Moment hierarchy for the spin-1/2 Heisenberg model on a six-coordinated trigonal net, J = (1, −0.3)

Spins 1/2 sit on an infinite six-coordinated trigonal net. Its 3D cell has six sites (A1 to A6), and A2(−1,0,0) is A2 shifted by (−1,0,0) cells. Each cell's 18 bonds form two symmetry classes:
class 1, J₁ = 1: A1–A2, A1–A2(−1,0,0), A1–A4, A1–A4(0,1,0), A2–A3, A2–A3(0,0,1), A3–A5, A3–A5(0,1,0), A4–A6, A4–A6(0,0,1), A5–A6, A5–A6(1,0,0) (making a connected net)
class 2, J₂ = −0.3: A1–A3(−1,0,1), A1–A6(0,1,0), A2–A4, A2–A5(0,1,0), A3–A6, A4–A5(−1,0,1) (making chains)
H = Σ J Sᵢ·Sⱼ counts each bond once, with ħ = 1. Bound the ground-state energy per site, e.

Bounds and proved ranges are rounded outwards (lower ends down, upper ends up), and a tiny safety margin can shift even round values. Gaps and percentages come from the printed numbers.

Let c₁, c₂ be the means of ⟨S·S⟩ over each class. Then e = 2c₁ − 0.3 c₂. Adding angular momenta shows −c₂ ≥ −1/4 on a bond and 4c₁ ≥ −3/2 on a four-arm star (A1, A2, A4, A2(−1,0,0), A4(0,1,0)). Multiplying by 0.3 and 0.5 and summing gives e ≥ −0.8250.

Any state bounds e from above. These repeat a unit along the given cell vectors, perhaps with commuting or disjoint gates on top, so that interval arithmetic can evaluate them on the infinite lattice.
optimized unit | repeated by | e ≤
six unentangled spins | (1,0,0) (0,1,0) (0,0,1) | −0.575 + 10⁻⁶
six spins with 18 commuting gates exp(−iθSᶻSᶻ), one a bond, in local axes | (1,0,0) (0,1,0) (0,0,1) | −0.7008
one 12-site cluster | (1,1,0) (1,0,−1) (0,1,−1) | −0.6566
one 12-site cluster joined by three 4-site gates | (1,0,0) (0,1,1) (0,1,−1) | −0.6989

The matrix ⟨P†Q⟩ over any list of operators is positive semidefinite in every state. A ground state averaged over symmetries keeps its energy, so entries can be equated under translations and 12 point operations, and many vanish or coincide by spin symmetries and time reversal. Optimizing over the remaining entries, or moments, is a semidefinite program, whose dual certificate is verified in interval arithmetic. The list is centred on A1, with 1 included, and reach is the sum of an operator's sites' distances from the centre, in bonds. For example, with A1, A2, A6(0,1,0) as sites 0 to 2, the matrix's real part, summed over components, includes
P \ Q | S₀ | S₁ | S₂ | iS₀×S₁ | iS₀×S₂
S₀ | 3/4 | c₁ | c₂ | −c₁ | −c₂
S₁ | c₁ | 3/4 | ⟨S₁·S₂⟩ | c₁ | 0
S₂ | c₂ | ⟨S₁·S₂⟩ | 3/4 | 0 | c₂
iS₀×S₁ | −c₁ | c₁ | 0 | 3/8 − (1/2)c₁ | (1/2)⟨S₁·S₂⟩
iS₀×S₂ | −c₂ | 0 | c₂ | (1/2)⟨S₁·S₂⟩ | 3/8 − (1/2)c₂

rung | operators added (how many) | moments | e ≥ | relative gap to −0.7008 | uncertified c₁, c₂ | seconds
1 | Sᵢ to reach 1 (7) | 9 | −1.7251 | 146% | −0.75, 0.75 | <0.1
2 | Sᵢ to reach 2 (27) | 51 | −1.7251 | 146% | −0.75, 0.75 | <0.1
3 | Sᵢ·Sⱼ on bonds to reach 3 (33) | 171 | −0.9422 | 34% | −0.43, 0.25 | <0.1
4 | Sᵢ×Sⱼ on bonds to reach 3 (33) | 408 | −0.7705 | 9.9% | −0.35, 0.21 | 0.2
5 | rank-2 SᵢSⱼ on bonds to reach 3 (33) | 408 | −0.7705 | 9.9% | −0.35, 0.21 | 0.2
6 | products of spins two steps apart to reach 2 (96) | 1197 | −0.7544 | 7.6% | −0.35, 0.21 | 1
7 | three-spin products to reach 3 (156) | 1197 | −0.7472 | 6.6% | −0.34, 0.21 | 3
8 | Sᵢ to reach 3 (75); Sᵢ·Sⱼ on bonds to reach 4 (49); products of spins two steps apart to reach 3 (192) | 4269 | −0.7383 | 5.4% | −0.34, 0.20 | 18
Rank 2 is the symmetric traceless part of the tensor product, and pairs two steps apart get all three products. Three-spin products live on connected triples, as Sᵢ(Sⱼ·Sₖ) and Sᵢ·(Sⱼ×Sₖ). The levels of a four-arm star require 4c₁ ≥ −1.5, but rungs 1, 2 and 3 have −3.00, −3.00 and −1.72. Rung 4 has −1.40.

Starting from rung 7's −0.7472, each group of operators is either dropped or extended by one shell, and the extensions' gains were used to choose rung 8:
operators | e ≥ if dropped | next reach (how many) | moments | e ≥ if extended
Sᵢ | −0.7501 | 3 (75) | 2579 | −0.7395
Sᵢ·Sⱼ on bonds | −0.7472 | 4 (49) | 1410 | −0.7472
Sᵢ×Sⱼ on bonds | −0.7522 | 4 (49) | 1623 | −0.7466
rank-2 SᵢSⱼ on bonds | −0.7472 | 4 (49) | 1836 | −0.7472
products of spins two steps apart | −0.7506 | 3 (192) | 2634 | −0.7450
three-spin products | −0.7544 | not run | – | –
Dropping three-spin products costs most, 0.0072 or 16% of that rung's gap. Of the extensions that were run, that of Sᵢ gains most, 0.0077 or 17% of that rung's gap. Adding Sᵢ·Sⱼ on bonds gained 0.7829 at first, but none of that is lost by dropping them now.

Rung 8 raises the −0.8250 worked out above to −0.7383, with a separate certificate that isn't printed. So −0.7383 ≤ e ≤ −0.7008, which is 0.1258 to 0.1633 below the unentangled state's −0.575. Quantum Monte Carlo on 1296 sites at temperature 1/40 gives an uncertified −0.7148 ± 0.0001, 63% of the way from the lower bound to the upper. Minimizing and maximizing a mean under rung 7 and e ≤ −0.7008 bounds it too.
symmetry-averaged mean | rung 8, uncertified | best trial state | proved range
c₁ | −0.338 | −0.319 | −0.344 to −0.313
c₂ | 0.205 | 0.208 | 0.121 to 0.247
S·S on A1–A5(0,1,0) (2 steps) | −0.201 | not run | −0.326 to −0.032
S·S on A1–A5(−1,1,0) (2 steps) | −0.205 | not run | −0.328 to −0.035
S·S on A1–A5(−1,0,0) (3 steps) | −0.207 | not run | −0.384 to 0.031
S·S on A1–A1(0,0,1) (3 steps) | 0.198 | not run | ≥ −0.062
S·S on A1–A5(0,1,−1) (4 steps) | −0.205 | not run | not run

At other values of J₂, rung 7 and a state with commuting gates, its repeating unit and angles chosen afresh for each row, give these bounds, beside the rung's uncertified means:
J₂ | e ≥ | e ≤ | relative gap | c₁ | c₂ | S·S on A1–A5(0,1,0)
−0.9 | −0.8782 | −0.8295 | 5.9% | −0.34 | 0.22 | −0.24
−0.7 | −0.8336 | −0.7859 | 6.1% | −0.34 | 0.22 | −0.23
−0.5 | −0.7899 | −0.7429 | 6.3% | −0.34 | 0.22 | −0.22
−0.1 | −0.7061 | −0.6596 | 7.0% | −0.34 | 0.20 | −0.20
0.1 | −0.6671 | −0.6195 | 7.7% | −0.34 | 0.19 | −0.18
0.5 | −0.6052 | −0.5433 | 11% | −0.32 | 0.09 | −0.08